The total spin of the ground state of a Heisenberg magnet on a triangle with a tail

Site i has spin sᵢ and spin vector Sᵢ (ħ = 1). How large can the total spin of a ground state be, and how much does a larger spin cost?
  (a) H = S₁·S₂ + S₁·S₃ + S₂·S₃ + S₃·S₄, with all spins 1
  (b) H = S₁·S₂ + S₁·S₃ + S₂·S₃ + S₃·S₄, with spin 2 on sites 1 and 2; 1 on site 3; 3/2 on site 4
  (c) H = S₁·S₂ + S₁·S₃ + S₂·S₃ + S₃·S₄, with spin 1/2 on sites 1, 2 and 4; 3/2 on site 3

(a) First take the state with
  the singlets S₁·S₂ = S₃·S₄ = −2
A bond between separate factors of the state gives ⟨Sᵢᶻ⟩⟨Sⱼᶻ⟩. This gives ⟨H⟩ = −2 − 2 = −4.

Over all pairs of a group with total spin S, Σ Sᵢ·Sⱼ = [S(S+1) − Σ sᵢ(sᵢ+1)]/2. Two groups of sites whose spins add up to p and q have, at total spin S, a scalar product of at least [S(S+1) − p(p+1) − q(q+1)]/2. When a block's field μ equals one of its allowed values of S, S(S+1)/2 − μS is least there. A multiplet of spin 2 or more has a member with Σᵢ Sᵢᶻ ≥ 2. On it, write H as the sum of the left sides in
  (1/2)(−S₄ᶻ) ≥ −1/2
  (1/2)[S₁·S₂ − 2(S₁ + S₂)ᶻ] ≥ (1/2)[(6 − 2·2)/2 − 4] = −3/2
  (1/2)[S₃·(S₁ + S₄) − 2(S₁ + S₃ + S₄)ᶻ] ≥ (1/2)[(6 − 2 − 6)/2 − 4] = −5/2
  (1/2)[S₃·(S₂ + S₄) − 2(S₂ + S₃ + S₄)ᶻ] ≥ −5/2
  (1/2)[S₁·S₂ + S₁·S₃ + S₂·S₃ − (S₁ + S₂ + S₃)ᶻ] ≥ (1/2)[(2 − 3·2)/2 − 1] = −3/2
  (5/2)Σᵢ Sᵢᶻ ≥ 5
The shared terms add up: −1/2 − (1/2)·2 − (1/2)·2 + 5/2 = 0 for S₄ᶻ; 1/2 + 1/2 = 1 for S₁·S₂, S₁·S₃, S₃·S₄, S₂·S₃; −(1/2)·2 − (1/2)·2 − 1/2 + 5/2 = 0 for S₁ᶻ, S₂ᶻ, S₃ᶻ. So its energy is at least −7/2 = −3.5.

Every ground state therefore has spin at most 1, and reaching spin 2 costs at least −7/2 + 4 = 1/2 = 0.5. Numerically (uncertified) the two energies are −4.000 and −3.000, so that is 50% of the true cost.

(b) First take the state with
  S₄ and S₃ coupled to spin 1/2 up, with scalar product −5/2 and ⟨S₃ᶻ⟩ = −1/3, ⟨S₄ᶻ⟩ = 5/6
  the singlet S₁·S₂ = −6
The moments follow from a rule: if spins p and q are coupled to total spin S with Sᶻ = S, the first has the mean z component [S(S+1) + p(p+1) − q(q+1)]/(2S + 2). This gives ⟨H⟩ = −6 − 5/2 = −17/2 = −8.5.

If the spins of two groups of sites add up to p ≥ q, the scalar product of their spin vectors is at least −q(p + 1). A multiplet of spin 7/2 or more has a member with Σᵢ Sᵢᶻ ≥ 7/2. On it, write H as the sum of the left sides in
  2(−S₄ᶻ) ≥ −3
  S₃·S₄ ≥ −1·(5/2) = −5/2
  S₁·S₂ + S₁·S₃ + S₂·S₃ − 2(S₁ + S₂ + S₃)ᶻ ≥ (6 − 2·6 − 2)/2 − 4 = −8
  2Σᵢ Sᵢᶻ ≥ 7
Here −2 + 2 = 0 for S₄ᶻ; −1·2 + 2 = 0 for S₁ᶻ, S₂ᶻ, S₃ᶻ. So its energy is at least −13/2 = −6.5.

Every ground state therefore has spin at most 5/2, and reaching spin 7/2 costs at least −13/2 + 17/2 = 2. Numerically the two energies are −8.500 and −5.500, so that is 67% of the true cost.

(c) First take the state with
  S₁ + S₂ + S₄ (spin 3/2) and S₃ coupled to spin 0, with scalar product −15/4
In a group of sites at its largest spin p, Sᵢ acts as sᵢ/p times the group's spin, and an inner bond gives sᵢsⱼ. This gives ⟨H⟩ = 1/4 − 5/4 − 5/4 − 5/4 = −7/2 = −3.5.

A multiplet of spin 1 or more has a member with Σᵢ Sᵢᶻ ≥ 1. On it, write H as the sum of the left sides in
  (3/5)[S₁·S₂ − (S₁ + S₂)ᶻ] ≥ (3/5)[(2 − 2·(3/4))/2 − 1] = −9/20
  (2/5)[S₃·(S₁ + S₄) − (3/2)(S₁ + S₃ + S₄)ᶻ] ≥ (2/5)[(15/4 − 15/4 − 2)/2 − 9/4] = −13/10
  (2/5)[S₃·(S₂ + S₄) − (3/2)(S₂ + S₃ + S₄)ᶻ] ≥ −13/10
  (1/5)[S₃·(S₁ + S₂ + S₄) − (S₁ + S₂ + S₃ + S₄)ᶻ] ≥ (1/5)[(2 − 2·(15/4))/2 − 1] = −3/4
  (2/5)[S₁·S₂ + S₁·S₃ + S₂·S₃] ≥ (2/5)(3/4 − 2·(3/4) − 15/4)/2 = −9/10
  (7/5)Σᵢ Sᵢᶻ ≥ 7/5
Here 3/5 + 2/5 = 1 for S₁·S₂; −3/5 − (2/5)·(3/2) − 1/5 + 7/5 = 0 for S₁ᶻ, S₂ᶻ; 2/5 + 1/5 + 2/5 = 1 for S₁·S₃, S₂·S₃; 2/5 + 2/5 + 1/5 = 1 for S₃·S₄; −(2/5)·(3/2) − (2/5)·(3/2) − 1/5 + 7/5 = 0 for S₃ᶻ, S₄ᶻ. So its energy is at least −33/10 = −3.3.

Every ground state therefore has spin 0, and reaching spin 1 costs at least −33/10 + 7/2 = 1/5 = 0.2. Numerically the two energies are −3.500 and −2.500, so that is 20% of the true cost.